Anticommuting sets for the transverse-field Ising model on a tree of six sites

Each site has a spin ½ with Pauli matrices X, Y, Z, and a string is a product of these. Enclose the lowest eigenvalue E₀ of
  (a) H = 3Z₁Z₂ + 3Z₂Z₃ + Z₃Z₄ + 2Z₄Z₅ + 2Z₄Z₆ − 3X₁ − 3X₂ − 2X₃ − X₄ − 2X₅ − 2X₆
  (b) H = Z₁Z₂ + Z₂Z₃ + Z₃Z₄ + Z₄Z₅ + Z₄Z₆ − X₁ − X₂ − X₃ − X₄ − X₅ − X₆

Bounds are rounded outwards (lower ones down, upper ones up). Percentages come from the rounded numbers as printed.

(a) Giving each term its own lowest eigenvalue, E₀ ≥ −24. These terms anticommute:
  Z₁Z₂ with X₁, X₂
  Z₂Z₃ with X₂, X₃
  Z₃Z₄ with X₃, X₄
  Z₄Z₅ with X₄, X₅
  Z₄Z₆ with X₄, X₆
A sum Σ aP of mutually anticommuting strings squares to Σ a², so it is at least −√(Σ a²). Splitting the terms into such groups,
  −3X₁ + 3Z₁Z₂ ≥ −√(9 + 9) = −3√2
  −3X₂ + 3Z₂Z₃ ≥ −√(9 + 9) = −3√2
  −2X₃ + Z₃Z₄ ≥ −√(4 + 1) = −√5
  −2X₅ + 2Z₄Z₅ ≥ −√(4 + 4) = −2√2
  −2X₆ + 2Z₄Z₆ ≥ −√(4 + 4) = −2√2
  −X₄ ≥ −1
and E₀ ≥ −1 − 10√2 − √5 ≥ −17.3783.

Putting a = ⟨P⟩ gives Σ⟨P⟩² ≤ 1 on any such set. These inequalities can be added with weights, even where the sets overlap. The weighted sets
  9 × {Z₁Z₂, X₁}
  2 × {Z₁Z₂, X₂}
  7 × {Z₂Z₃, X₂}
  3 × {Z₂Z₃, X₃}
  3 × {Z₃Z₄, X₃}
  1 × {Z₃Z₄, X₄}
  1 × {Z₄Z₅, X₄}
  6 × {Z₄Z₅, X₅}
  1 × {Z₄Z₆, X₄}
  6 × {Z₄Z₆, X₆}
add up to 11⟨Z₁Z₂⟩² + 10⟨Z₂Z₃⟩² + 4⟨Z₃Z₄⟩² + 7⟨Z₄Z₅⟩² + 7⟨Z₄Z₆⟩² + 9⟨X₁⟩² + 9⟨X₂⟩² + 6⟨X₃⟩² + 3⟨X₄⟩² + 6⟨X₅⟩² + 6⟨X₆⟩² ≤ 39. By Cauchy–Schwarz, with each squared coupling divided by its coefficient in that sum,
  ⟨H⟩² ≤ 39·(9/11 + 9/10 + 1/4 + 4/7 + 4/7 + 9/9 + 9/9 + 4/6 + 1/3 + 4/6 + 4/6) = 447109/1540,
so E₀ ≥ −17.0391.

For an upper bound, take these blocks side by side (unnormalized, with Z = 1 on ↑):
  |↑↑↑⟩ + 3|↑↑↓⟩ + 3|↑↓↑⟩ + 2|↑↓↓⟩ + 2|↓↑↑⟩ + 6|↓↑↓⟩ + 2|↓↓↑⟩ + 2|↓↓↓⟩ on sites 1, 2 and 3, with ⟨X₁⟩ = 60/71, ⟨X₂⟩ = ⟨X₃⟩ = 50/71, ⟨Z₃⟩ = ⟨Z₁Z₂⟩ = −35/71, ⟨Z₂Z₃⟩ = −45/71
  |↑↑↑⟩ + 2|↑↑↓⟩ + 2|↑↓↑⟩ + 5|↑↓↓⟩ + 2|↓↑↑⟩ + |↓↑↓⟩ + |↓↓↑⟩ + |↓↓↓⟩ on sites 4, 5 and 6, with ⟨X₄⟩ = 22/41, ⟨Z₄⟩ = 27/41, ⟨X₅⟩ = ⟨X₆⟩ = 30/41, ⟨Z₄Z₅⟩ = ⟨Z₄Z₆⟩ = −27/41
A term's mean is the product of its parts' means in the blocks. This gives ⟨H⟩ = 3·(−35/71) + 3·(−45/71) + (−35/71)·(27/41) + 2·(−27/41) + 2·(−27/41) − 3·(60/71) − 3·(50/71) − 2·(50/71) − 22/41 − 2·(30/41) − 2·(30/41) ≤ −15.8588.

Hence −17.0391 ≤ E₀ ≤ −15.8588, a gap of 7.4% of the trial energy's depth below the spectrum's mean (at 0). Numerically (uncertified) E₀ ≈ −16.1397, so the lower bound has 76% of the slack. In the numerical ground state the sets have Σ⟨P⟩² ≈ 0.98, 0.78, 0.87, 0.89, 0.76, 0.58, 0.72, 0.99, 0.72, 0.99. Equality in the bound would need, among other things, ⟨Z₁Z₂⟩ ≈ −0.62, ⟨Z₂Z₃⟩ ≈ −0.69 and ⟨X₄⟩ ≈ 0.76, where that state has −0.51, −0.60 and 0.60.

(b) Term by term, E₀ ≥ −11. Grouping the terms,
  −X₂ + Z₁Z₂ ≥ −√(1 + 1) = −√2
  −X₃ + Z₂Z₃ ≥ −√(1 + 1) = −√2
  −X₄ + Z₃Z₄ ≥ −√(1 + 1) = −√2
  −X₅ + Z₄Z₅ ≥ −√(1 + 1) = −√2
  −X₆ + Z₄Z₆ ≥ −√(1 + 1) = −√2
  −X₁ ≥ −1
and E₀ ≥ −1 − 5√2 ≥ −8.0711.

The weighted sets
  5 × {Z₁Z₂, X₁}
  1 × {Z₁Z₂, X₂}
  4 × {Z₂Z₃, X₂}
  2 × {Z₂Z₃, X₃}
  3 × {Z₃Z₄, X₃}
  3 × {Z₃Z₄, X₄}
  1 × {Z₄Z₅, X₄}
  5 × {Z₄Z₅, X₅}
  1 × {Z₄Z₆, X₄}
  5 × {Z₄Z₆, X₆}
add up to 6⟨Z₁Z₂⟩² + 6⟨Z₂Z₃⟩² + 6⟨Z₃Z₄⟩² + 6⟨Z₄Z₅⟩² + 6⟨Z₄Z₆⟩² + 5⟨X₁⟩² + 5⟨X₂⟩² + 5⟨X₃⟩² + 5⟨X₄⟩² + 5⟨X₅⟩² + 5⟨X₆⟩² ≤ 30. By Cauchy–Schwarz,
  ⟨H⟩² ≤ 30·(1/6 + 1/6 + 1/6 + 1/6 + 1/6 + 1/5 + 1/5 + 1/5 + 1/5 + 1/5 + 1/5) = 61,
so E₀ ≥ −√61 ≥ −7.8103.

For an upper bound, take these blocks side by side:
  2|↑↑↑⟩ + |↑↑↓⟩ + 6|↑↓↑⟩ + 2|↑↓↓⟩ + 2|↓↑↑⟩ + 2|↓↑↓⟩ + 3|↓↓↑⟩ + |↓↓↓⟩ on sites 1, 2 and 3, with ⟨X₁⟩ = 52/63, ⟨X₂⟩ = 44/63, ⟨X₃⟩ = 2/3, ⟨Z₃⟩ = 43/63, ⟨Z₁Z₂⟩ = −11/21, ⟨Z₂Z₃⟩ = −37/63
  |↑↑↑⟩ + |↑↑↓⟩ + |↑↓↑⟩ + |↑↓↓⟩ + 4|↓↑↑⟩ + 2|↓↑↓⟩ + 2|↓↓↑⟩ + |↓↓↓⟩ on sites 4, 5 and 6, with ⟨X₄⟩ = 18/29, ⟨Z₄⟩ = −21/29, ⟨X₅⟩ = ⟨X₆⟩ = 24/29, ⟨Z₄Z₅⟩ = ⟨Z₄Z₆⟩ = −15/29
This gives ⟨H⟩ = −11/21 − 37/63 + (43/63)·(−21/29) − 15/29 − 15/29 − 52/63 − 44/63 − 2/3 − 18/29 − 24/29 − 24/29 ≤ −7.1061.

Hence −7.8103 ≤ E₀ ≤ −7.1061, a gap of 9.9% of the trial energy's depth below the spectrum's mean (at 0). Numerically E₀ ≈ −7.3186, so the lower bound has 70% of the slack. In the ground state the sets have Σ⟨P⟩² ≈ 0.98, 0.79, 0.85, 0.80, 0.84, 0.75, 0.69, 0.98, 0.69, 0.98. Equality in the bound would need, among other things, ⟨X₄⟩ ≈ 0.77, ⟨Z₁Z₂⟩ ≈ −0.64 and ⟨Z₄Z₅⟩ ≈ −0.64, where that state has 0.63, −0.51 and −0.54.